The size of the ground state of a Cornell potential with a softened coupling for strangeonium, from energies alone

In the continuum in three dimensions, H = −2∇² + V(r), in GeV and GeV⁻¹, for two quarks of mass 0.5, with V(r) = −0.6(1 − e^(−4r))/r + 0.16r. Without its wavefunction, bound the ground state's kinetic energy ⟨T⟩, ⟨r²⟩, ⟨1/r⟩, the density at the origin, and the polarizability α, defined by the second-order shift −½αF² under a potential Fz. Each gap is relative to the middle of its interval.

Bounds are rounded outwards (lower ones down, upper ones up), and the least transition energy Δ is rounded down. Gaps and other percentages come from the printed numbers.

Validated node counts give 0.6392761 < E < 0.6392762 for the ground state, and put the lowest p level above 1.1116322. So every dipole transition costs at least Δ = 0.472356. The Thomas–Reiche–Kuhn sum Σ(Eₙ − E)|⟨n|z|0⟩|² = 2 then gives ⟨r²⟩ ≤ 6/Δ ≤ 12.703 and ⟨T⟩ ≥ 3Δ/4 ≥ 0.35426 (Bertlmann–Martin).

For any f, the ground-state energy E(δ) of H + δf is concave in δ, with slope ⟨f⟩ at 0. So ⟨f⟩ lies between (E(δ) − E)/δ and (E − E(−δ))/δ, which need only lower bounds on E(±δ) and the upper bound on E. A numerical wavefunction was used to choose the size of δ, but any δ gives valid bounds.

For f = T, which changes the mass:
δ | E(δ) above | lower | E(−δ) above | upper | gap
0.1 | 0.67519 | 0.359 | 0.60021 | 0.391 | 8.5%
0.02 | 0.6466924 | 0.3708 | 0.6317346 | 0.3771 | 1.7%
0.004 | 0.6407692 | 0.3732 | 0.6377780 | 0.3746 | 0.37%

For f = r², H − δf is unbounded below, which gives no upper bound:
δ | E(δ) above | lower
0.005 | 0.697650 | 11.67
0.001 | 0.651558 | 12.28
0.0002 | 0.6417610 | 12.424

For f = 1/r:
δ | E(δ) above | lower | E(−δ) above | upper | gap
0.1 | 0.68050 | 0.412 | 0.59690 | 0.424 | 2.9%
0.02 | 0.6476127 | 0.4168 | 0.6308938 | 0.4192 | 0.57%
0.004 | 0.6409471 | 0.41772 | 0.6376033 | 0.41823 | 0.12%

For f = V′ = 0.6/r² + 0.16 + (−0.6/r² − 2.4/r)e^(−4r):
δ | E(δ) above | lower | E(−δ) above | upper | gap
0.1 | 0.668596 | 0.2931 | 0.609543 | 0.2974 | 1.5%
0.02 | 0.6451725 | 0.29481 | 0.6333632 | 0.29565 | 0.28%
0.004 | 0.6404567 | 0.29512 | 0.6380949 | 0.29533 | 0.071%

From ⟨T⟩ ≤ 0.3746, Heisenberg's inequality gives ⟨r²⟩ ≥ 4.5/⟨T⟩ ≥ 12.012, and its Coulomb version gives ⟨1/r⟩ ≤ √(⟨T⟩/2) ≤ 0.43279. The first is exact for a Gaussian and the second for an exponential. At the uncertified true values, ⟨T⟩ ≈ 0.37390, ⟨r²⟩ ≈ 12.461 and ⟨1/r⟩ ≈ 0.41797, these two inequalities miss by 3.4% and 3.4%, while the sum rule misses ⟨r²⟩ by 1.9% and ⟨T⟩ by 5.3%.

Altogether 12.424 ≤ ⟨r²⟩ ≤ 12.703. Since α = 2Σ|⟨n|z|0⟩|²/(Eₙ − E), Cauchy–Schwarz with the sum rule gives α ≥ ⟨r²⟩²/9 ≥ 17.15 (Kirkwood), and replacing each denominator by Δ gives α ≤ 2⟨r²⟩/(3Δ) ≤ 17.93. By Schwinger's identity, |ψ(0)|² = ⟨V′⟩/(8π) is between 0.0117424 and 0.0117509.

The same steps for other parameters, each with its own small δ:
- V = −0.6(1 − e^(−r))/r + 0.16r has Δ = 0.44075 and 0.3305 ≤ ⟨T⟩ ≤ 0.3413, so 13.18 ≤ ⟨r²⟩ ≤ 13.62, which miss the uncertified 13.461 by 2.1% and 1.2%. Concavity gives ⟨r²⟩ ≥ 13.44, so 20.0 ≤ α ≤ 20.7.